⁵⁹Cu in the f7/2–p3/2 shell model with a Gaussian force, spin 3/2

⁵⁹Cu is modelled as nine protons and ten neutrons outside an inert ⁴⁰Ca core, in the finite basis of the orbits 0f7/2 and 1p3/2 at ε = 0 and 2.1 MeV. They interact only through the force v exp(−r₁₂²/(0.6 b)²), for oscillator orbitals of length b, with v = −72, −48, 24 and 120 MeV in triplet-even, singlet-even, triplet-odd and singlet-odd states. Bound E, the lowest of the 132 levels with spin I = 3/2.

Bounds are rounded outwards (lower ones down, upper ones up). Gaps come from the printed numbers.

Diagonal elements of the interaction V, in MeV:
f7/2–f7/2, J = 0…7: −1.25, −0.13, −0.25, −0.30, −0.12, −0.52, −0.06, −1.36
f7/2–p3/2, J = 2…5: 0.03, −0.53, 0.03, −1.27 (T = 0) and −0.49, 0.07, −0.15, 0.13 (T = 1)
p3/2–p3/2, J = 0…3: −0.98, −0.49, −0.16, −1.24
Between J = 0 pairs in f7/2, p3/2, V ≈ [−1.25, −0.50; −0.50, −0.98].

Average over all determinants of protons (f7/2)⁸ (p3/2)¹, neutrons (f7/2)⁸ (p3/2)². Pair counts times means of the unrounded V, isospin 0 then 1, are 36·(−0.795) + 84·(−0.154) for f7/2–f7/2, 12·(−0.539) + 36·(−0.059) for f7/2–p3/2 and 1.25·(−1.015) + 1.75·(−0.300) for p3/2–p3/2. With Σε = 6.3, this centroid, taken without regard to spin, is −45.64.

H is the sum over 171 pairs of V + (ε₁ + ε₂)/18, whose lowest eigenvalues, with their (J, T), are at least −1.561 (0, 1), −1.433 (5, 0), −1.360 (7, 0) and −1.251 (3, 0). So E ≥ 171·(−1.561) ≥ −266.94. By Sasaki's bound one pair state holds at most (19 − 1)/2 = 9 pairs, so filling the multiplets gives E ≥ 27·(−1.561) + 99·(−1.433) + 45·(−1.360) ≥ −245.22.

Minimizing ⟨H⟩ over two-body density matrices that obey necessary conditions gives a lower bound. Coupled to good angular momentum, the matrix has 30 entries, with ⟨I²⟩ = 15/4 (which fixes the spin only on average) and ⟨T²⟩ ≥ 3/4. D, Q and G require ⟨O†O⟩ ≥ 0 for O = aa, a†a† and a†a, and T1 and T2 require ⟨O†O + OO†⟩ ≥ 0 for a†a†a† and a†a†a, in blocks labelled by the rank and isospin of O. Where a row's optimum clearly violates a block not yet imposed, one is named.
conditions | blocks, largest size | E ≥ | gap | violated eigenvalue | time
D | 12, 3 | −214.00 | 13262% | G(1, 0): −21 | 10 ms
DQ | 24, 3 | −51.66 | 378% | G(3, 0): −0.78 | 20 ms
DG | 28, 4 | −49.44 | 202% | Q(4, 0): −0.16 | 30 ms
DQG | 40, 4 | −47.94 | 83% | T2(3/2, 1/2): −0.18 | 30 ms
+T1 | 58, 12 | −47.88 | 78% | T2(3/2, 1/2): −0.087 | 70 ms
+T2 | 79, 34 | −47.46 | 44% | – | 0.2 s
From above, diagonalization (1,293 states, 0.2 s) gives −46.90. So −47.46 ≤ E ≤ −46.90 MeV, with the lower bound from the +T2 row, whose own certificate isn't printed. Gaps to that upper bound are shares of 1.26 MeV, the trial state's gain below the centroid.

In the trial state, the DQG certificate's squares make up its gap of 1.04 MeV (G 79%, Q 21%). Of its 16 G blocks, these matter most. Listed, from unrounded values, are the lowest eigenvalue at the DQ optimum, the MeV lost if the block is dropped, its squares' value in the trial state, and the main transitions in its leading square.
block | eigenvalue | loss | value | transitions
(3, 0) | −0.78 | 0.56 | 0.62 | 97% p3/2→p3/2
(5, 0) | −0.13 | 0.070 | 0.08 | 95% p3/2→f7/2
(2, 0) | −0.16 | 0.059 | 0.05 | 93% p3/2→f7/2, 4% f7/2→p3/2
(1, 0) | −0.39 | 0.037 | 0.02 | 99% f7/2→f7/2

The orbits' occupations (uncertified), and the number of pairs in the fullest J = 0 isotriplet:
optimum | f7/2 | p3/2 | pairs
DQ | 15.00 | 4.00 | 6.53
DQG | 15.58 | 3.42 | 3.29
+T1 | 15.56 | 3.44 | 3.36
+T2 | 15.75 | 3.25 | 3.08
diagonalization | 15.89 | 3.11 | 3.01

The lowest level of each of these spins, with the same H, has these two lower bounds and upper bound:
I | DQG | +T2 | E ≤
1/2 | −47.89 | −47.56 | −44.95
3/2 | −47.94 | −47.46 | −46.90
5/2 | −47.92 | −47.26 | −45.63
7/2 | −47.67 | −46.96 | −46.12
9/2 | −47.25 | −46.55 | −43.84
11/2 | −46.75 | −46.04 | −43.94
13/2 | −46.15 | −45.40 | −42.71
These figures can't order I = 1/2, 5/2 or 7/2 against I = 3/2. Above the I = 3/2 level, I = 11/2 lies at 0.86 to 3.52, I = 9/2 lies at 0.35 to 3.62 and I = 13/2 lies at 1.50 to 4.75 MeV.